Four particles on a line with contact forces, of masses 1, 1, 1 and ∞

In the 1D continuum (ħ = 1), four particles with masses 1, 1, 1 and ∞ have
H = p₁²/2 + p₂²/2 + p₃²/2 − δ(x₁₂) − δ(x₁₃) − 6δ(x₁₄) − 3δ(x₂₃) − δ(x₂₄).
E is the bottom of the spectrum, with particle 4 fixed, with no exchange symmetry imposed. Here xᵢⱼ = xᵢ − xⱼ.

Final and intermediate bounds are rounded outwards (lower ones down, upper ones up). Percentage gaps come from the printed bounds.

1. Pairs. If the momentum k is conjugate to a separation x, the lowest level of ak² − gδ(x) is −g²/(4a). A sum of such terms is at least the sum of their minima, and repulsions can be dropped. If each particle splits its kinetic energy equally among its attractive pairs, they get a = 1/3, 5/12, 1/6, 5/12, 1/6, and E ≥ −(1/(1/3) + 1/(5/12) + 36/(1/6) + 9/(5/12) + 1/(1/6))/4 = −62.25.

2. Local energy. The kinks of ψ = exp(−(1/2)(|x₁₂| + |x₁₃| + 12|x₁₄| + 3|x₂₃| + 2|x₂₄|)) cancel every δ. With the particles in a given order, ψ decays along each gap at a rate that sums the coefficients across it. Let Q = Σ (change of rate at a particle)²/(its mass). With rates in units of 1/2, Hψ/ψ = −(1/8)Q. Up to symmetry the orders are
1234: rates 14, 18, 14; Q = 14² + 4² + 4² = 228
1243: rates 14, 18, 4; Q = 14² + 4² + 4² = 228
1324: rates 14, 16, 14; Q = 14² + 2² + 2² = 204
1342: rates 14, 16, 6; Q = 14² + 2² + 6² = 236
1423: rates 14, 4, 4; Q = 14² + 4² = 212
1432: rates 14, 4, 6; Q = 14² + 2² + 6² = 236
2134: rates 6, 18, 14; Q = 6² + 12² + 4² = 196
2143: rates 6, 18, 4; Q = 6² + 12² + 4² = 196
2314: rates 6, 4, 14; Q = 6² + 2² + 10² = 140
2413: rates 6, 16, 4; Q = 6² + 12² + 4² = 196
3124: rates 4, 16, 14; Q = 4² + 12² + 2² = 164
3214: rates 4, 4, 14; Q = 4² + 10² = 116
By Barta's inequality a worst order, 1342, gives E ≥ −(1/8)·236 = −29.5.

3. The same ψ as a trial state. An order's weight is its relative multiplicity (1 unless marked) over the product of its rates:
Σ weights = 1/3528 + 1/1008 + 1/3136 + 1/1344 + 1/224 + 1/336 + 1/1512 + 1/432 + 1/336 + 1/384 + 1/896 + 1/224 = 75/3136 ≤ 0.023916,
Σ weights·Q = 228/3528 + 228/1008 + 204/3136 + 236/1344 + 212/224 + 236/336 + 196/1512 + 196/432 + 140/336 + 196/384 + 164/896 + 116/224 = 3443/784 ≥ 4.3915,
so E ≤ −(1/8)·4.3915/0.023916 ≤ −22.95.

Result: −29.5 ≤ E ≤ −22.95. Relative to the trial state's total binding, 22.95, the gaps are 171% (equal shares) and 28.5% (local energy). Orders equivalent to 1342 hold 3.1% of ψ², and those equivalent to 1423, with the joint largest weight, hold 18.7%.

The same argument bounds each pair of fragments. Their largest Q add up to one of these values, each shown for one split:
234 and 1: 5² + 3² = 34
134 and 2: 13² + 1² = 170
124 and 3: 13² + 3² = 178
123 and 4: 4² + 4² = 32
34 and 12: 1² + 1² = 2
24 and 13: 2² + 1² + 1² = 6
23 and 14: 3² + 3² + 12² = 162
So the break-up threshold is at least −(1/8)·178 = −22.25, and the cluster is bound by at least 0.7.

Second case. Four particles with masses 1, 1, 1 and ∞ have
H = p₁²/2 + p₂²/2 + p₃²/2 − δ(x₁₂) − 4δ(x₁₃) − 3δ(x₁₄) − 4δ(x₂₃) − 4δ(x₂₄) − 6δ(x₃₄).

1. Pairs. If each particle splits its kinetic energy equally among its pairs, they get a = 1/3, 1/3, 1/6, 1/3, 1/6, 1/6, and E ≥ −(1/(1/3) + 2·16/(1/3) + 9/(1/6) + 16/(1/6) + 36/(1/6))/4 = −116.25.

2. Local energy. The kinks of ψ = exp(−(1/2)(|x₁₂| + 4|x₁₃| + 6|x₁₄| + 4|x₂₃| + 8|x₂₄| + 12|x₃₄|)) cancel every δ. With rates in units of 1/2, Hψ/ψ = −(1/8)Q. Up to symmetry the orders are
1234: rates 11, 22, 26; Q = 11² + 11² + 4² = 258
1243: rates 11, 22, 20; Q = 11² + 11² + 20² = 642
1324: rates 11, 23, 26; Q = 11² + 12² + 3² = 274
1342: rates 11, 23, 13; Q = 11² + 12² + 13² = 434
1423: rates 11, 25, 20; Q = 11² + 5² + 20² = 546
1432: rates 11, 25, 13; Q = 11² + 12² + 13² = 434
2134: rates 13, 22, 26; Q = 13² + 9² + 4² = 266
2143: rates 13, 22, 20; Q = 13² + 9² + 20² = 650
2314: rates 13, 25, 26; Q = 13² + 12² + 1² = 314
2413: rates 13, 23, 20; Q = 13² + 3² + 20² = 578
3124: rates 20, 23, 26; Q = 20² + 3² + 3² = 418
3214: rates 20, 25, 26; Q = 20² + 5² + 1² = 426
By Barta's inequality the worst order, 2143, gives E ≥ −(1/8)·650 = −81.25.

3. The same ψ as a trial state.
Σ weights = 1/6292 + 1/4840 + 1/6578 + 1/3289 + 1/5500 + 1/3575 + 1/7436 + 1/5720 + 1/8450 + 1/5980 + 1/11960 + 1/13000 ≤ 0.0020386,
Σ weights·Q = 258/6292 + 642/4840 + 274/6578 + 434/3289 + 546/5500 + 434/3575 + 266/7436 + 650/5720 + 314/8450 + 578/5980 + 418/11960 + 426/13000 ≥ 0.91887,
so E ≤ −(1/8)·0.91887/0.0020386 ≤ −56.34.

Result: −81.25 ≤ E ≤ −56.34. Relative to the trial state's total binding, 56.34, the gaps are 106% (equal shares) and 44.2% (local energy). Orders equivalent to 2143 hold 8.6% of ψ², and those equivalent to 1342, with the largest weight, hold 14.9%.

The same argument bounds each pair of fragments. Their largest Q add up to one of these values, each shown for one split:
234 and 1: 12² + 16² = 400
134 and 2: 10² + 16² = 356
124 and 3: 7² + 9² = 130
123 and 4: 5² + 3² + 8² = 98
34 and 12: 12² + 1² + 1² = 146
24 and 13: 8² + 4² + 4² = 96
23 and 14: 4² + 4² + 6² = 68
So the break-up threshold is at least −(1/8)·400 = −50, and the cluster is bound by at least 6.34.

Third case. Four particles with masses 1, 1, 1 and ∞ have
H = p₁²/2 + p₂²/2 + p₃²/2 − 2δ(x₁₂) − 3δ(x₁₄) − 6δ(x₂₃) − 3δ(x₃₄).

1. Pairs. If each particle splits its kinetic energy equally among its attractive pairs, they get a = 1/2, 1/4, 1/2, 1/4, and E ≥ −(4/(1/2) + 2·9/(1/4) + 36/(1/2))/4 = −38.

2. Local energy. The kinks of ψ = exp(−(|x₁₂| + 3|x₁₄| + 3|x₂₃| + 3|x₃₄|)) cancel every δ. With rates in units of 1, Hψ/ψ = −(1/2)Q. Up to symmetry the orders are
1234: rates 4, 6, 6; Q = 4² + 2² = 20
1243: rates 4, 6, 6; Q = 4² + 2² + 6² = 56
1324: rates 4, 10, 6; Q = 4² + 6² + 4² = 68
1342: rates 4, 10, 4; Q = 4² + 6² + 4² = 68
1423: rates 4, 4, 6; Q = 4² + 2² + 6² = 56
1432: rates 4, 4, 4; Q = 4² + 4² = 32
2134: rates 4, 6, 6; Q = 4² + 2² = 20
2143: rates 4, 6, 6; Q = 4² + 2² + 6² = 56
2314: rates 4, 4, 6; Q = 4² + 2² = 20
2413: rates 4, 10, 6; Q = 4² + 4² + 6² = 68
3124: rates 6, 10, 6; Q = 6² + 4² + 4² = 68
3214: rates 6, 4, 6; Q = 6² + 2² + 2² = 44
By Barta's inequality a worst order, 1324, gives E ≥ −(1/2)·68 = −34.

3. The same ψ as a trial state.
Σ weights = 1/144 + 1/144 + 1/240 + 1/160 + 1/96 + 1/64 + 1/144 + 1/144 + 1/96 + 1/240 + 1/360 + 1/144 = 17/192 ≤ 0.088542,
Σ weights·Q = 20/144 + 56/144 + 68/240 + 68/160 + 56/96 + 32/64 + 20/144 + 56/144 + 20/96 + 68/240 + 68/360 + 44/144 = 23/6 ≥ 3.8333,
so E ≤ −(1/2)·3.8333/0.088542 ≤ −21.64.

Result: −34 ≤ E ≤ −21.64. Relative to the trial state's total binding, 21.64, the gaps are 75.6% (equal shares) and 57.1% (local energy). Orders equivalent to 1324 hold 4.7% of ψ², and those equivalent to 1432, with the largest weight, hold 17.6%.

The same argument bounds each pair of fragments. Their largest Q add up to one of these values, each shown for one split:
234 and 1: 3² + 6² = 45
134 and 2: 3² + 3² = 18
124 and 3: 4² + 1² = 17
123 and 4: 1² + 3² + 4² = 26
34 and 12: 3² + 1² + 1² = 11
24 and 13: 0
23 and 14: 3² + 3² + 3² = 27
So the break-up threshold is at least −(1/2)·45 = −22.5, which is too low for −21.64 to prove binding.